Raising a lower bound with dressed operators: 3 electrons in 6 orbitals of CaSi⁺ at 5.60 Å

CaSi⁺, with its nuclei 5.60 Å apart along z. We keep 3 electrons in 6 atom-centred combinations of ROHF/def2-TZVP orbitals of the doublet, and freeze the other 30. They are 1 = s(Ca), 2 = p(Si→Ca), 3 = px(Si), 4 = pz(Ca), 5 = py(Ca), 6 = px(Ca).

Let a_p and b_p remove an up and a down electron from orbital p, and E_pq = a_p†a_q + b_p†b_q. Then H = Σ h_pq E_pq + ½ Σ (pq|rs) (E_pq E_rs − δ_qr E_ps) is defined by these rounded integrals, with h_pq = h_qp and (pq|rs) = (qp|rs) = (rs|pq). Any others are set to zero. That can drop small repulsion integrals, apart from their mean field, which we add to h. With that and the rounding, this H is only a model of the active space. Energies are in millihartree.
h11 = −617, h22 = −784, h33 = −777, h44 = −499, h55 = −489, h66 = −489, h12 = −7, h14 = −28, h24 = −17, h36 = −4
(11|11) = 223, (11|22) = 110, (11|33) = 103, (11|44) = 198, (11|55) = 199, (11|66) = 199, (22|22) = 367, (22|33) = 331, (22|44) = 98, (22|55) = 93, (22|66) = 93, (33|33) = 381, (33|44) = 92, (33|55) = 89, (33|66) = 89, (44|44) = 211, (44|55) = 181, (44|66) = 181, (55|55) = 204, (55|66) = 180, (66|66) = 204
(14|14) = 43, (15|15) = 42, (16|16) = 42, (23|23) = 21, (45|45) = 13, (46|46) = 13, (56|56) = 12
(11|14) = 12, (22|12) = −5, (22|14) = 25, (22|24) = 2, (33|12) = −5, (33|14) = 22, (44|12) = 2, (44|14) = −17, (44|24) = −2, (55|14) = −4, (55|24) = −2, (66|14) = −4, (66|24) = −2
(14|24) = 3, (15|45) = −6, (16|46) = −6

E₀ is the lowest energy of this finite-basis H for 3 electrons with total spin 1/2. ⟨H⟩ is linear in the moments γ_pq = ⟨E_pq⟩ and Γ(pq|rs) = ⟨E_pq E_rs⟩ − δ_qr γ_ps, the spin-free one- and two-electron reduced density matrices (RDMs). As H is real, we can take the state to be real, with γ_pq = γ_qp and Γ(pq|rs) = Γ(rs|pq) = Γ(qp|sr). Minimizing ⟨H⟩ over all values of the moments that meet a chosen set of necessary conditions is a semidefinite program, and gives a lower bound (the variational 2-RDM method, or bootstrap).

Our operators are the excitations E_pq, the triplet excitations M_pq = √6 b_p†a_q, the singlet pairs S_pq = b_q a_p + b_p a_q, the triplet pairs T_pq = √6 a_q a_p, the hole pairs S† and T†, and c_p = √2 a_p and c†. The square roots only clear fractions. Averaging a state over all directions of its spin leaves γ and Γ unchanged, so we always do so, for trial states too. Then γ and Γ determine the averages of our operators' products. Normal ordering gives
⟨S_pq†S_rs⟩ = Γ(pr|qs) + Γ(ps|qr)
⟨T_pq†T_rs⟩ = Γ(pr|qs) − Γ(ps|qr)
For holes, add 2δ_pq w_rs + 2δ_rs w_pq − δ_ps w_rq − δ_rq w_ps to each Γ(pq|rs), where w = δ − γ.

The N-representability conditions that we impose are:
- Sum rules, two for the number of electrons and one for the total spin: Σ γ_pp = 3, Σ_r Γ(pq|rr) = 2γ_pq and Σ Γ(pq|qp) = 0.
- Box bounds: 0 ≤ γ_pp ≤ 2, 0 ≤ Γ(pp|qq) ≤ 4, and any other γ is within ±1 and Γ within ±2.
- ⟨A†A⟩ ≥ 0 for each single operator A above.
- The square O†O has ⟨O†O⟩ ≥ 0 for every real combination O of the operators in a chosen basis, so that their moment matrix ⟨A†B⟩ is positive semidefinite. It has a block for each type of operator, and the constant 1 counts as type E. Complete blocks give the P (S, T), Q (S†, T†) and G (E, M) conditions.

This H is small enough to diagonalize, so we do that first. To make a trial state, we take the main kets of the exact lowest state, and optimize and round their amplitudes. This trial state, which we don't normalize, gives an upper bound. In its kets, pq creates the singlet pair a_p†b_q† + a_q†b_p†, pp creates a_p†b_p†, and a lone p creates a_p†.
ψ = 20|12 3⟩ + 9|23 1⟩ + 5|11 3⟩ + 4|34 2⟩ − 2|13 4⟩ + 2|23 4⟩ + |22 3⟩ − |44 3⟩
Its energy is U ≈ −1664.047. The orbitals hold 1.00, 0.95, 1.00, 0.05, 0.00 and 0.00 electrons. By the gap we mean U minus the lower bound, and by a gain or loss a rise or fall of the lower bound. We also solve with complete blocks beforehand, and use that bound and E₀ to judge our progress and decide when to stop.

We start with these operators in the basis:
Complete blocks: E, M
The bound is then −1698.8.

The solver's cost grows with the size of the moment matrix, so here we add dressed operators: fixed combinations of up to 4 terms, each of which takes only one row. To find candidates, we take the matrix that each block would have if it were complete, as 1 − θ times its value at the minimizer plus θ times its value in ψ. We search it for small submatrices with a negative eigenvalue, and round the lowest eigenvectors of the most promising. There are three ways to use each: imposing only its own square, adding it to the basis as one operator, so that it can mix with the others in its block, and adding each of its terms separately. Each way includes the one before. At each step we try each candidate as one operator, and keep the one that gains most. Afterwards we compare the three ways for the winner and a random sample of the others. Choices are made before rounding, and ties or very near ties are broken arbitrarily. Gains, losses and computed bounds follow from the rounded gaps, so a very small gain or loss shows as zero. Moments, matrix entries, weights and other diagnostics are each rounded from unrounded values, so they can disagree in the last digits, or show as zero when small. Numbers are computed in floating point unless they are called proved. Proved bounds are rounded outwards, and the windows between them come from the printed numbers. By the minimizer we mean the optimal moments, taken near their analytic centre if they aren't unique.

The dual solution is a certificate: it writes ⟨H⟩ as the bound plus nonnegative terms, such as weighted squares. A term's slack is its value in ψ, so the slacks add up to the gap and show where the bound, or ψ, falls short. In a tight certificate, an operator's square can therefore have a large weight only if the operator nearly annihilates ψ. A certificate's split into squares isn't unique, so squares that we quote in different places can come from different splits.

Step 1. The gap is 34.8. We try 13 candidates, and show 5.
Terms with most slack, taking at most one from each block: the square of E11 + 0.95 E55 + 0.95 E66 − 1.35 + … with weight 171 has 17.
The off-diagonal moments that lower the minimizer's energy most, relative to ψ, are Γ(14|14) = −0.28 (−0.02 in ψ; coefficient 43 in ⟨H⟩, counting every term with this moment), Γ(16|16) = −0.25 (0.00 in ψ; coefficient 42 in ⟨H⟩) and Γ(15|15) = −0.25 (0.00 in ψ; coefficient 42 in ⟨H⟩).
The minimizer has Γ(23|23) = −0.26 (0.00 in ψ; coefficient 21 in ⟨H⟩), Γ(22|22) = 0 and Γ(33|33) = 0. For O = S22 + S33,
⟨O†O⟩ = 2Γ(22|22) + 2Γ(33|33) + 4Γ(23|23) = 0.00 + 0.00 − 1.04 = −1.04, against 0.01 in ψ.
θ | O | ⟨O†O⟩ | in ψ | gain from its square | as one operator | as separate terms
0 | S22 + S33 | −1.0 | 0.01 | 4.9 | 4.9 | 4.9
0 | S66 + 0.5 S11 | −0.32 | 0.038 | 2.5 | 2.5 | 4.5
0 | S55 + 0.5 S11 | −0.32 | 0.038 | 2.5 | 2.5 | 4.5
0.7 | S11† + 0.8 S33† + 0.5 S22† − 0.3 S14† | −0.44 | 0.10 | 0.0 | 0.0 | 0.0
0.7 | T14 − 0.3 T12 | −0.11 | 0.002 | 0.4 | 0.4 | 0.6
We keep S22 + S33.

Step 2. The gap is 29.86. We try 11 candidates, and show 6.
Slack in each block or other part of the certificate, leaving out any that rounds to zero: box bounds 0.1, single operators 0.5, E 21.7, M 7.6.
The minimizer has Γ(16|16) = −0.25 (0.00 in ψ; coefficient 42 in ⟨H⟩), Γ(11|11) = 0.31 and Γ(66|66) = 0. For O = S66 + 0.5 S11,
⟨O†O⟩ = 2Γ(66|66) + 0.5Γ(11|11) + 2Γ(16|16) = 0.00 + 0.16 − 0.50 = −0.34, against 0.038 in ψ.
θ | O | ⟨O†O⟩ | in ψ | gain from its square | as one operator | as separate terms
0 | S66 + 0.5 S11 | −0.34 | 0.038 | 2.88 | 2.88 | 4.65
0 | S44 + 0.8 S11 + 0.8 S22 + 0.8 S55 | −2.3 | 0.09 | 1.31 | 1.34 | 10.19
0.7 | S44 + 0.8 S22 + 0.7 S55 + 0.6 S11 | −2.0 | 0.05 | 1.17 | 1.18 | 10.19
0 | S44 + 0.9 S55 + 0.8 S11 | −1.4 | 0.05 | 7.37 | 7.38 | 10.17
0.7 | T14 − 0.3 T12 | −0.12 | 0.002 | 0.53 | 0.53 | 0.69
0 | T14 − 0.5 T12 | −0.16 | 0.028 | 0.32 | 0.32 | 0.69
We keep S44 + 0.9 S55 + 0.8 S11. Since S55 takes an electron from the nearly empty py(Ca), it nearly annihilates ψ, and its square averages to about 0 there.

Step 3. The gap is 22.48. We try 11 candidates, and show 5.
Off the diagonal, the energy is lowered most by Γ(16|16) = −0.27 (0.00 in ψ; coefficient 42 in ⟨H⟩), Γ(15|15) = −0.10 (0.00 in ψ; coefficient 42 in ⟨H⟩) and Γ(14|14) = −0.10 (−0.02 in ψ; coefficient 43 in ⟨H⟩).
The minimizer has γ11 = 1.213 (1.00 in ψ), γ66 = 0.06, Γ(11|11) = 0.427, Γ(16|16) = −0.27 and Γ(66|66) = 0. For O = S11† + 0.1 S66†,
⟨O†O⟩ = [4 − 4γ11 + 2Γ(11|11)] + 0.01[4 − 4γ66 + 2Γ(66|66)] + 0.4Γ(16|16) = 0.002 + 0.038 − 0.108 = −0.068, against 0.20 in ψ.
θ | O | ⟨O†O⟩ | in ψ | gain from its square | as one operator | as separate terms
0.7 | S33 + S66 | −0.51 | 0 | 0.01 | 0.21 | 7.43
0 | S14 − S66 | −0.13 | 0.006 | 1.24 | 5.43 | 7.50
0 | S11† + 0.2 S12† + 0.2 S22† + 0.1 S66† | −0.14 | 0.20 | 0.16 | 0.16 | 0.32
0 | S11† + 0.1 S66† | −0.068 | 0.20 | 0.14 | 0.14 | 0.18
0.7 | T14 − 0.3 T12 | −0.050 | 0.0022 | 0.16 | 0.16 | 0.39
We keep S14 − S66. Since S66 takes an electron from the nearly empty px(Ca), it nearly annihilates ψ, and its square averages to about 0 there.

Step 4. The gap is 17.05. We try 11 candidates, and show 4.
The minimizer has Γ(14|44) = 0.035 (0.00 in ψ; coefficient −34 in ⟨H⟩), Γ(11|44) = 0, Γ(14|41) = 0 and Γ(44|44) = 0.030. For O = S14 − 0.7 S44,
⟨O†O⟩ = [Γ(11|44) + Γ(14|41)] + 0.98Γ(44|44) − 2.8Γ(14|44) = 0.000 + 0.029 − 0.098 = −0.069, against 0.017 in ψ.
θ | O | ⟨O†O⟩ | in ψ | gain from its square | as one operator | as separate terms
0.7 | S22 + 0.9 S44 + 0.6 S24 + 0.3 S11 | −0.47 | <0.001 | 0.11 | 0.11 | 1.91
0 | S14 + 0.2 S11 | −0.054 | 0.024 | 0.96 | 2.32 | 3.92
0 | S14 − 0.7 S44 | −0.069 | 0.017 | 0.43 | 0.99 | 3.23
0.7 | S11† − 0.4 S14† + 0.1 S12† + 0.06 S44† | −0.058 | 0.0038 | 0.10 | 0.10 | 0.32
We keep S14 + 0.2 S11.

Step 5. The gap is 14.73. We try 10 candidates, and show 6.
Terms with most slack: the square of E44 + 0.98 E55 + 0.86 E11 − 1.18 + … with weight 151 has 8.8; the square of S11† with weight 14 has 2.2.
Off the diagonal, the energy is lowered most by Γ(15|15) = −0.09 (0.00 in ψ; coefficient 42 in ⟨H⟩), Γ(14|14) = −0.10 (−0.02 in ψ; coefficient 43 in ⟨H⟩) and Γ(16|16) = −0.05 (0.00 in ψ; coefficient 42 in ⟨H⟩).
The minimizer has Γ(12|24) = 0.09 (−0.10 in ψ; coefficient 0 in ⟨H⟩), Γ(11|22) = 0.92, Γ(12|21) = 0.46, Γ(14|22) = −0.20, Γ(22|44) = 0.06 and Γ(24|42) = −0.02. For O = T24 − 0.5 T12,
⟨O†O⟩ = [Γ(22|44) − Γ(24|42)] + 0.25[Γ(11|22) − Γ(12|21)] − [Γ(12|24) − Γ(14|22)] = 0.080 + 0.115 − 0.290 = −0.095, against 0.028 in ψ.
θ | O | ⟨O†O⟩ | in ψ | gain from its square | as one operator | as separate terms
0 | S11† − 0.3 S14† + 0.2 S12† + 0.1 S44† | −0.17 | 0.052 | 0.57 | 0.57 | 1.04
0.7 | S11† − 0.4 S14† + 0.1 S12† + 0.1 S44† | −0.16 | 0.014 | 0.53 | 0.53 | 1.04
0.7 | S11† − 0.4 S14† + 0.1 S12† | −0.12 | 0.011 | 0.38 | 0.38 | 0.85
0 | S11† − 0.3 S14† | −0.082 | 0.022 | 0.36 | 0.36 | 0.59
0.7 | T24 − 0.4 T12 | −0.073 | 0.012 | 0.10 | 0.10 | 0.14
0 | T24 − 0.5 T12 | −0.10 | 0.028 | 0.13 | 0.13 | 0.14
We keep S11† − 0.3 S14† + 0.2 S12† + 0.1 S44†.

Step 6. The gap is 14.16. We try 11 candidates, and show 5.
Slack by part: single operators 1.6, E 9.1, M 1.6, S 1.6, S† 0.3.
The minimizer has Γ(15|15) = −0.134 (0.00 in ψ; coefficient 42 in ⟨H⟩), Γ(11|11) = 0.39 and Γ(55|55) = 0.005. For O = S55 + 0.3 S11,
⟨O†O⟩ = 2Γ(55|55) + 0.18Γ(11|11) + 1.2Γ(15|15) = 0.010 + 0.070 − 0.161 = −0.081, against 0.014 in ψ.
θ | O | ⟨O†O⟩ | in ψ | gain from its square | as one operator | as separate terms
0 | S22 + 0.9 S44 | −0.39 | <0.001 | 0.15 | 0.17 | 0.29
0 | S55 + 0.3 S11 | −0.081 | 0.014 | 0.29 | 0.77 | 2.28
0 | T24 − 0.4 T12 | −0.064 | 0.012 | 0.05 | 0.05 | 0.05
0.7 | T24 − 0.3 T12 | −0.052 | 0.0022 | 0.04 | 0.04 | 0.05
0 | T24 + 0.7 T14 − 0.5 T12 | −0.15 | 0.005 | 0.16 | 0.16 | 0.32
We keep S55 + 0.3 S11.

Step 7. The gap is 13.39. We try 13 candidates, and show 5.
The minimizer has Γ(12|66) = −0.031 (0.000 in ψ; coefficient 0 in ⟨H⟩), Γ(16|62) = 0.024 (0.000 in ψ; coefficient 0 in ⟨H⟩), Γ(11|66) = 0, Γ(16|61) = 0, Γ(22|66) = 0.02 and Γ(26|62) = 0.00. For O = T16 + 0.9 T26,
⟨O†O⟩ = [Γ(11|66) − Γ(16|61)] + 0.81[Γ(22|66) − Γ(26|62)] + 1.8[Γ(12|66) − Γ(16|62)] = 0.000 + 0.016 − 0.099 = −0.083, against 0 in ψ.
θ | O | ⟨O†O⟩ | in ψ | gain from its square | as one operator | as separate terms
0 | S22 + 0.9 S44 | −0.38 | <0.001 | 0.18 | 0.44 | 1.70
0 | S44 + 0.3 S11 | −0.037 | 0.0015 | 0.74 | 1.51 | 1.51
0 | S11† − 0.6 S33† | −0.31 | 0.16 | 0.03 | 0.12 | 0.55
0.7 | S11† − 0.6 S33† − 0.3 S14† | −0.35 | 0.022 | 0.04 | 0.11 | 0.64
0 | T16 + 0.9 T26 | −0.083 | 0 | 0.05 | 0.05 | 0.11
We keep S44 + 0.3 S11.

Step 8. The gap is 11.88. We try 11 candidates, and show 6.
The minimizer has Γ(24|24) = −0.076 (0.00 in ψ; coefficient 0 in ⟨H⟩), Γ(22|22) = 0 and Γ(44|44) = 0.03. For O = S22 + 0.8 S44,
⟨O†O⟩ = 2Γ(22|22) + 1.28Γ(44|44) + 3.2Γ(24|24) = 0.00 + 0.04 − 0.24 = −0.20, against less than 0.001 in ψ.
θ | O | ⟨O†O⟩ | in ψ | gain from its square | as one operator | as separate terms
0 | S22 + 0.8 S44 | −0.20 | <0.001 | 0.10 | 0.19 | 0.19
0 | S44 + 0.8 S22 − 0.8 S33 + 0.4 S11 | −0.60 | 0.020 | 0.15 | 0.19 | 0.19
0 | S33 − 0.9 S44 − 0.3 S11 | −0.33 | 0.002 | 0.16 | 0.19 | 0.19
0 | S11† − 0.2 S14† − 0.2 S33† | −0.062 | 0.048 | 0.06 | 0.26 | 0.53
0.7 | S11† − 0.4 S14† − 0.2 S33† + 0.05 S44† | −0.063 | 0.0082 | 0.05 | 0.19 | 0.61
0 | S11† − 0.2 S14† + 0.1 S44† | −0.054 | 0.067 | 0.40 | 0.55 | 0.60
We keep S11† − 0.2 S14† + 0.1 S44†.

Step 9. The gap is 11.33. We try 10 candidates, and show 4.
The minimizer has γ11 = 1.16 (1.00 in ψ). For A = S11†, B = S14†, C = S33† and D = S44†,
⟨A†A⟩ = 4 − 4γ11 + 2Γ(11|11) = 0.0404
⟨A†B⟩ = −2γ14 + 2Γ(11|14) = 0.135, ⟨B†B⟩ = 2 − γ11 − γ44 + Γ(11|44) + Γ(14|41) = 0.78
⟨A†C⟩ = 2Γ(13|13) = 0.067, ⟨B†C⟩ = 2Γ(13|43) = 0.01, ⟨C†C⟩ = 4 − 4γ33 + 2Γ(33|33) = 0.41
⟨A†D⟩ = 2Γ(14|14) = −0.195, ⟨B†D⟩ = −2γ14 + 2Γ(14|44) = 0.26, ⟨C†D⟩ = 2Γ(34|34) = 0.16, ⟨D†D⟩ = 4 − 4γ44 + 2Γ(44|44) = 3.74
So O = A − 0.2B − 0.2C + 0.1D has ⟨O†O⟩ = −0.010, against 0.067 in ψ.
θ | O | ⟨O†O⟩ | in ψ | gain from its square | as one operator | as separate terms
0 | S33 − 0.8 S44 | −0.22 | 0.004 | 0.10 | 0.16 | 0.16
0 | S11† − 0.2 S14† − 0.2 S33† + 0.1 S44† | −0.010 | 0.067 | 0.01 | 0.02 | 0.06
0 | T24 + 0.9 T14 − 0.6 T12 | −0.18 | 0.012 | 0.24 | 0.24 | 0.46
0 | T15 + T25 | −0.090 | 0 | 0.06 | 0.06 | 0.08
We keep T24 + 0.9 T14 − 0.6 T12.

Step 10. The gap is 11.09. We try 9 candidates, and show 5.
The minimizer has Γ(34|34) = 0.06 (0.00 in ψ; coefficient 0 in ⟨H⟩), Γ(24|24) = −0.06 (0.00 in ψ; coefficient 0 in ⟨H⟩), Γ(14|14) = −0.09 (−0.02 in ψ; coefficient 43 in ⟨H⟩), Γ(11|11) = 0.34, Γ(12|12) = −0.03, Γ(13|13) = 0.03, Γ(22|22) = 0, Γ(23|23) = 0, Γ(33|33) = 0 and Γ(44|44) = 0.03. For O = S44 + 0.7 S22 − 0.7 S33 + 0.3 S11,
⟨O†O⟩ = 2Γ(44|44) + 0.98Γ(22|22) + 0.98Γ(33|33) + 0.18Γ(11|11) + 2.8Γ(24|24) − 2.8Γ(34|34) + 1.2Γ(14|14) − 1.96Γ(23|23) + 0.84Γ(12|12) − 0.84Γ(13|13) = 0.12 (diagonal) − 0.49 (cross terms) = −0.37, against 0.009 in ψ.
θ | O | ⟨O†O⟩ | in ψ | gain from its square | as one operator | as separate terms
0 | S44 + 0.7 S22 − 0.7 S33 + 0.3 S11 | −0.37 | 0.009 | 0.10 | 0.11 | 0.11
0 | S16 − S46 | −0.057 | 0 | 0.22 | 0.22 | 0.22
0.7 | S44 − 0.8 S33 + 0.7 S22 + 0.2 S11 | −0.41 | 0.003 | 0.10 | 0.11 | 0.11
0 | S15 − S45 | −0.043 | 0 | 0.15 | 0.15 | 0.15
0 | S11† + 0.3 S22† + 0.2 S12† + 0.2 S24† | −0.028 | 0.13 | 0.00 | 0.11 | 0.12
We keep S16 − S46.

Step 11. The gap is 10.87. We try 8 candidates, and show 5.
Terms with most slack: the square of E11 + 0.98 E44 + 0.86 E55 − 1.31 + … with weight 118 has 6.6; the square of S14 + 0.58 S66 + 0.57 S55 + 0.4 S11 + … with weight 26 has 1.4.
Off the diagonal, the energy is lowered most by Γ(14|14) = −0.09 (−0.02 in ψ; coefficient 43 in ⟨H⟩), Γ(15|15) = −0.07 (0.00 in ψ; coefficient 42 in ⟨H⟩) and γ14 = −0.12 (−0.17 in ψ; coefficient −56 in ⟨H⟩).
The minimizer has Γ(14|55) = 0.018 (0.000 in ψ; coefficient −8 in ⟨H⟩), Γ(15|54) = 0.014 (0.000 in ψ; coefficient −12 in ⟨H⟩), Γ(11|55) = 0, Γ(15|51) = 0, Γ(44|55) = 0 and Γ(45|54) = 0. For O = S15 − S45,
⟨O†O⟩ = [Γ(11|55) + Γ(15|51)] + [Γ(44|55) + Γ(45|54)] − 2[Γ(14|55) + Γ(15|54)] = 0.000 + 0.000 − 0.064 = −0.064, against 0 in ψ.
θ | O | ⟨O†O⟩ | in ψ | gain from its square | as one operator | as separate terms
0 | S22 + 0.8 S44 | −0.20 | <0.001 | 0.09 | 0.13 | 0.13
0 | S44 + 0.7 S22 − 0.7 S33 + 0.3 S11 | −0.45 | 0.009 | 0.13 | 0.13 | 0.13
0.7 | S44 + 0.7 S22 − 0.7 S33 + 0.2 S11 | −0.43 | 0.003 | 0.13 | 0.13 | 0.13
0 | S33 − 0.8 S44 | −0.20 | 0.004 | 0.09 | 0.13 | 0.13
0 | S15 − S45 | −0.064 | 0 | 0.27 | 0.27 | 0.27
We keep S15 − S45.

Step 12. The gap is 10.60. We try 9 candidates, and show 5.
Slack by part: single operators 0.6, E 6.7, M 1.1, S 1.4, S† 0.7, T 0.1.
The minimizer has Γ(12|55) = −0.030 (0.000 in ψ; coefficient 0 in ⟨H⟩), Γ(15|52) = 0.014 (0.000 in ψ; coefficient 0 in ⟨H⟩), Γ(11|55) = 0, Γ(15|51) = 0, Γ(22|55) = 0.00 and Γ(25|52) = 0.00. For O = T15 + T25,
⟨O†O⟩ = [Γ(11|55) − Γ(15|51)] + [Γ(22|55) − Γ(25|52)] + 2[Γ(12|55) − Γ(15|52)] = 0.000 + 0.000 − 0.088 = −0.088, against 0 in ψ.
θ | O | ⟨O†O⟩ | in ψ | gain from its square | as one operator | as separate terms
0 | S22 + 0.8 S44 | −0.24 | <0.001 | 0.13 | 0.17 | 0.17
0 | S33 − 0.8 S44 | −0.24 | 0.004 | 0.12 | 0.17 | 0.17
0 | S11† + 0.3 S22† + 0.2 S12† − 0.2 S14† | −0.015 | 0.050 | 0.00 | 0.07 | 0.09
0 | T15 + T25 | −0.088 | 0 | 0.05 | 0.05 | 0.09
0 | T15 + 0.9 T25 − 0.6 T45 | −0.12 | 0 | 0.08 | 0.08 | 0.23
We keep S22 + 0.8 S44.

Step 13. The gap is 10.43. We try 9 candidates, and show 5.
The minimizer has Γ(23|43) = −0.080 (0.00 in ψ; coefficient 0 in ⟨H⟩), Γ(22|44) = 0.09, Γ(24|42) = −0.03 and Γ(33|33) = 0. For O = S33 + 0.8 S24,
⟨O†O⟩ = 2Γ(33|33) + 0.64[Γ(22|44) + Γ(24|42)] + 3.2Γ(23|43) = 0.00 + 0.04 − 0.26 = −0.22, against 0.035 in ψ.
θ | O | ⟨O†O⟩ | in ψ | gain from its square | as one operator | as separate terms
0 | S33 + 0.8 S24 | −0.22 | 0.035 | 0.01 | 0.21 | 0.21
0.7 | S33 + 0.8 S24 + 0.2 S12 | −0.24 | 0.003 | 0.01 | 0.03 | 1.35
0.7 | S33 + 0.6 S24 | −0.17 | 0.020 | 0.01 | 0.21 | 0.21
0 | S11† − 0.23 S14† + 0.1 S12† + 0.07 S44† | −0.0026 | 0.036 | 0.03 | 0.04 | 0.04
0 | T15 − T45 | −0.045 | 0 | 0.13 | 0.13 | 0.13
We keep S33 + 0.8 S24.

With 13 dressed operators, the bound is −1674.27 and the gap is 10.22. We stop here to keep the program small. The operators' squares alone would leave a gap of 19.69, and their separate terms (19 operators) would leave 10.04.
For comparison, a greedy search with up to 13 plain operators, which also adds many operators at once and prunes them, picks these, with the gap after each: S22 and S33 → 29.86; S11, S44, S55 and S66 → 13.69; S14 → 12.31; S12 → 11.09; S11† and S14† → 10.07; S44† → 9.81; S12† → 9.63; S24 → 9.49.

Completing every block, which gives all of P, Q and G, would leave a gap of 6.80. Adding the T1 and T2 conditions as well, ⟨O†O + OO†⟩ ≥ 0 for every cubic O, would leave 4.20.

The sum-of-squares certificate for the conditions that we chose, rounded to rational numbers and verified in exact arithmetic, proves E₀ ≥ −1674.27. These are some of its main squares:
weight | operator | slack
116 | E11 + 0.97 E44 + 0.85 E66 − 1.3 + … | 6.3
35 | S55 − 0.29 S44 + 0.11 S11 + 0.1 S14 + … | 0.2
31 | S14 + 0.69 S66 + 0.28 S11 − 0.1 S44 + … | 0.9
16 | E14 − 0.62 E55 − 0.51 E66 − 0.31 E44 + … | 0.3
6.0 | S33 + 0.94 S44 + 0.85 S55 − 0.59 S22 + … | 0.001
2.6 | M24 − 0.57 M12 + 0.5 M44 + 0.3 M14 + … | 0.4

With the trial state, we have proved −1674.27 ≤ E₀ ≤ −1664.04, a window of 10.23. Our earlier diagonalization gave E₀ ≈ −1664.75, so the lower bound is off by 9.52 and the upper by 0.71.